A two-electron InN quantum dot in a magnetic field

Two electrons move in a continuous plane with ħω₀ = 3 meV of parabolic confinement and a perpendicular field of 0.5 T. InN is modelled by one band with m* = 0.07, dielectric constant 15 and |g*| = 1.7, taking 1 hartree = 27211.4 meV and μ_B = 0.057884 meV/T as exact. Is the ground state a singlet or a triplet?

Bounds on ε, on energies and on the fields at which levels change order are rounded outwards (lower ones down, upper ones up). Percentages come from the printed bounds.

In meV, ½ħω_c = 0.057884 × 0.5/0.07 = 0.413457, ħω = √(3² + 0.413457²) = 3.02836, and the effective hartree is 27211.4 × 0.07/15² = 8.46577. So the relative motion is p² + r²/4 + λ/r with λ = √(8.46577/3.02836) = 1.67197. If λ/r raises its lowest level of angular momentum m by ε, the energy is 3.02836(2 + m + ε) − 0.413457m, less 1.7 × 0.057884 × 0.5 = 0.049201 for the triplets of odd m. Only m ≥ 0 can win.

In the free state, Bazley gives ε ≥ min(λ/⟨r⟩, 2), and first order ε ≤ λ⟨r⟩/(2m + 1). The tangent 1/r ≥ 3/2a − r²/2a³ leaves an oscillator.
m | ⟨r⟩ | Bazley | a | tangent | first order
0 | √(π/2) | 1.334 | 1.8 | 1.3933 + 1(√0.4266 − 1), so 1.046 | 2.096
1 | (3/2)√(π/2) | 0.889 | 2.2 | 1.1400 + 2(√0.6860 − 1), so 0.796 | 1.048
2 | (15/8)√(π/2) | 0.711 | 2.6 | 0.9646 + 3(√0.8097 − 1), so 0.664 | 0.786

Now let f be that state times n powers of r. Rayleigh–Ritz gives upper bounds, and the inner projection λ/r ≥ λ|g⟩⟨g|r|g⟩⁻¹⟨g|, on the functions g = (free Hamiltonian − energy)f, gives lower ones.
m | at λ = 0 | simple bounds | n = 8
0 | 6.057 | [10.096, 12.405] | [10.60563, 10.60564]
1 | 8.622 | [11.314, 11.797] | [11.55327, 11.55328]
2 | 11.287 | [13.439, 13.667] | [13.57806, 13.57807]
The tangent at a = 2.9 puts m = 3 above 15.610 even with the Zeeman term, and rises by about 2.4 for each further m. So the ground state is the m = 0 singlet, with the m = 1 triplet 0.94763 to 0.94765 meV higher. Of the listed m, the simple bounds would leave m = 0 and 1 open.

The first five m have these energies at other fields, where a higher m may lie lower.
B (T) | ħω | λ | m = 0 | m = 1 | m = 2 | m = 3 | m = 4
0 | √(9 + 0²) = 3.000 | 1.680 | [10.522, 10.523] | [11.916, 11.917] | [14.280, 14.281] | [16.928, 16.929] | [19.700, 19.701]
0.125 | √(9 + 0.1034²) = 3.002 | 1.679 | [10.527, 10.528] | [11.806, 11.807] | [14.081, 14.082] | [16.616, 16.617] | [19.297, 19.298]
0.25 | √(9 + 0.2067²) = 3.007 | 1.678 | [10.543, 10.544] | [11.709, 11.710] | [13.898, 13.899] | [16.322, 16.323] | [18.917, 18.918]
0.75 | √(9 + 0.6202²) = 3.063 | 1.662 | [10.708, 10.709] | [11.445, 11.446] | [13.318, 13.319] | [15.332, 15.333] | [17.618, 17.619]
1 | √(9 + 0.8269²) = 3.112 | 1.649 | [10.849, 10.850] | [11.384, 11.385] | [13.117, 13.118] | [14.945, 14.946] | [17.095, 17.096]
1.5 | √(9 + 1.240²) = 3.246 | 1.615 | [11.240, 11.241] | [11.392, 11.393] | [12.879, 12.880] | [14.371, 14.372] | [16.285, 16.286]

These selected pairs of levels provably change order:
m | n | between (T) | width/upper end | time
0 and 1 | 2 | 1.690 and 1.743 | 3.0% | 0.24 s
0 and 1 | 3 | 1.71036 and 1.71112 | 0.044% | 0.24 s
0 and 1 | 4 | 1.71050 and 1.71054 | 0.0023% | 0.23 s
0 and 1 | 6 | 1.71050 and 1.71051 | 0.00058% | 0.21 s
1 and 3 | 8 | 6.73552 and 6.73553 | 0.00015% | 0.23 s